15 spin-polarized electrons on Haldane's sphere at 2l = 26 with Coulomb repulsion

N = 15 spin-polarized electrons share the 27 orbitals of one Landau level on a sphere, a finite shell with l = 13. That is the value 2l = (5/3) N + 1 of Jain's ν = 3/5 state. With n_m the number of pairs of angular momentum 2l − m (m odd), and Haldane's pseudopotentials V_m as coefficients,
H = 0.4633 n₁ + 0.2953 n₃ + 0.2373 n₅ + 0.2063 n₇ + 0.1868 n₉ + 0.1733 n₁₁ + 0.1636 n₁₃ + 0.1565 n₁₅ + 0.1511 n₁₇ + 0.1472 n₁₉ + 0.1444 n₂₁ + 0.1425 n₂₃ + 0.1415 n₂₅.
These are the rounded values for 1/r (in units of e²/εℓ) in the n = 0 Landau level, with r the chord in magnetic lengths ℓ and radius √13. There is no neutralizing background. Bound the ground-state energy E.

Bounds are rounded outwards (lower ones down, upper ones up), and the certificate's constant down. Gaps come from the printed numbers, and the shares of the excess are rounded to sum to 100%.

The 13 numbers n_m ≥ 0 sum to 105. Spread evenly over the pair states they give 25.060, the mean energy of all 1.7×10⁷ states. The occupations 011110000011111110000011110 of the L_z orbitals give E ≤ 24.164. An unrestricted determinant (0.1 s) gives E ≤ 24.011. The best vector in 332,578 occupation states (56 s) gives E ≤ 23.727. Gaps to the best upper bound are given as shares of the 1.333 gained below that mean.

Minimizing ⟨H⟩ over mean n_m, under conditions that every state obeys, bounds E from below. The rank-k density multipole has the square G_k = 15 + 2 Σ R_k(m) n_m ≥ 0, where the 6j symbol in R_k(m) = 27(−1)^m{13 13 26−m; 13 13 k} makes it a polynomial in x = (26 − m)(27 − m)/364 − 1: R₁ = x, R₂ = (1092 x² + 3 x − 364)/725. The twelve holes form h_m = n_m − (1/9) w_m ≥ 0 pairs in a channel of w_m states, so n₁ ≥ 17/3, n₃ ≥ 47/9, n₅ ≥ 43/9 and so on.
With G₁ alone, the minimum 20.499 has n₇ ≈ 45.41 and n₉ ≈ 59.59, where R₁ ≈ 0.044, −0.159 and G₁ = 0. Dually, with rounded multipliers, every V_m ≥ 0.2020 + 0.0959 R₁, and Σ R_k n_m ≥ −7.5, so E ≥ 105·0.2020 − 7.5·0.0959 ≥ 20.490.
With G₁ and G₂ alone, the minimum 21.995 has n₅ ≈ 64.36, n₇ ≈ 15.01 and n₂₅ ≈ 25.63, where R₂ ≈ −0.392, −0.499, 0.984 and G₁ = G₂ = 0. Dually, again with rounded multipliers, every V_m ≥ 0.2207 + 0.1188 R₁ + 0.0395 R₂, so E ≥ 105·0.2207 − 7.5·0.1583 ≥ 21.986.
With G₁, …, G₃ alone, the minimum 22.902 has n₃ ≈ 32.75, n₅ ≈ 23.75, n₁₃ ≈ 0.767 and n₁₅ ≈ 47.74, where R₃ ≈ −0.433, −0.364, 0.441, 0.314 and G₁ = G₂ = G₃ = 0.
With G₁, …, G₄ alone, the minimum 23.134 has n₁ ≈ 0.719, n₃ ≈ 42.57, n₁₁ ≈ 38.62, n₁₃ ≈ 12.29 and n₂₅ ≈ 10.81, where R₄ ≈ −0.256, −0.338, 0.010, −0.285, 0.945 and G₁ = G₂ = G₃ = G₄ = 0.
Each row gives the bound, and the multipole that its minimum violates most, both from unrounded n_m.
conditions | E ≥ | gap | worst multipole | time
G_k, k ≤ 1 | 20.499 | 242% | G₂ = −86 | <1 ms
G_k, k ≤ 2 | 21.995 | 130% | G₃ = −84 | 1 ms
G_k, k ≤ 3 | 22.902 | 62% | G₄ = −43 | 2 ms
G_k, k ≤ 4 | 23.134 | 44% | G₁₁ = −39 | 2 ms
G_k, k ≤ 5 | 23.304 | 32% | G₁₁ = −15 | 3 ms
G_k, k ≤ 6 | 23.304 | 32% | G₁₁ = −15 | 3 ms
G_k, k ≤ 8 | 23.304 | 32% | G₁₁ = −15 | 4 ms
G_k, k ≤ 10 | 23.312 | 31% | G₁₁ = −15 | 6 ms
G_k, k ≤ 12 | 23.348 | 28% | G₁₃ = −12 | 8 ms
G_k, k ≤ 16 | 23.385 | 26% | G₂₂ = −3.7 | 20 ms
G_k, k ≤ 20 | 23.385 | 26% | G₂₂ = −3.7 | 20 ms
G_k, k ≤ 26 | 23.387 | 26% | all ≥ 0 | 20 ms
all G_k, holes | 23.449 | 21% | all ≥ 0 | 30 ms
Onsager's choice, subtracting the potential's own multipole expansion, gives 21.575 (gap 161%).

A rounded certificate for the full linear program subtracts
0.0791 G₁ + 0.043 G₂ + 0.0179 G₃ + 0.0044 G₄ + 0.0002 G₁₄ + 0.0003 G₂₂ + 0.0618 h₁ + 0.001 h₇ + 0.0008 h₉ + 0.0001 h₁₇ + 0.0005 h₁₉ + 0.0005 h₂₁
from H, leaving the constant −1.814200 and pair energies ≥ 0.240553. So E ≥ 105·0.240553 − 1.814200 ≥ 23.443. The best trial state's excess of 0.284 over that sits, by unrounded values, in h₁ (57%), G₃ (17%), G₂ (11%) and G₄ (7%), with the other 8% in smaller terms. The unrounded certificate, which isn't printed, proves the stronger 23.449.

For cubic O, O†O + OO† has no three-body part, so it constrains the n_m too. Its positivity for O = a†a†a† (T1: 35 blocks up to 5×5, 0.1 s) gives 23.525 (gap 15%). Adding O = a†a†a (T2: 39 blocks up to 13×13, 0.3 s) gives 23.673 (gap 4.1%). In all, 23.673 ≤ E ≤ 23.727, with the lower bound from the run with T2, whose own certificate isn't printed.

The mean n_m for m ≤ 19 at each optimum, and the structure factor from all the unrounded n_m (uncertified):
m | x | spread evenly | linear program | + T1, T2 | best trial
1 | 0.79 | 15.26 | 5.67 | 7.75 | 8.29
3 | 0.52 | 14.06 | 24.06 | 21.20 | 20.24
5 | 0.27 | 12.86 | 17.22 | 13.52 | 13.00
7 | 0.04 | 11.67 | 4.33 | 8.69 | 9.82
9 | −0.16 | 10.47 | 3.89 | 9.64 | 10.47
11 | −0.34 | 9.27 | 14.34 | 11.11 | 10.55
13 | −0.50 | 8.08 | 16.22 | 10.15 | 9.07
15 | −0.64 | 6.88 | 7.33 | 7.40 | 7.10
17 | −0.75 | 5.68 | 2.11 | 4.84 | 5.50
19 | −0.85 | 4.49 | 1.67 | 3.53 | 4.37
G_k/15 for k = 1, …, 12, linear program: 0, 0, 0, 0, 0.32, 3.15, 0.56, 0.57, 0.70, 0.66, 0.002, 0.21.
+ T1, T2: 0.00, 0.05, 0.13, 0.28, 0.63, 1.68, 1.03, 0.75, 0.54, 0.38, 0.26, 0.21.
Best trial: 0.00, 0.05, 0.18, 0.32, 0.74, 1.32, 1.12, 0.75, 0.53, 0.37, 0.28, 0.25.

Adding ⟨H⟩ ≤ 23.727 and extremizing each quantity proves that every ground state has 7.66 ≤ ⟨n₁⟩ ≤ 8.78, 17.71 ≤ ⟨n₃⟩ ≤ 22.25, 10.45 ≤ ⟨G₆⟩ ≤ 29.92 and G₁ ≤ 0.570. As L(L + 1) = 182 G₁, its angular momentum is L ≤ 9, out of a possible 90.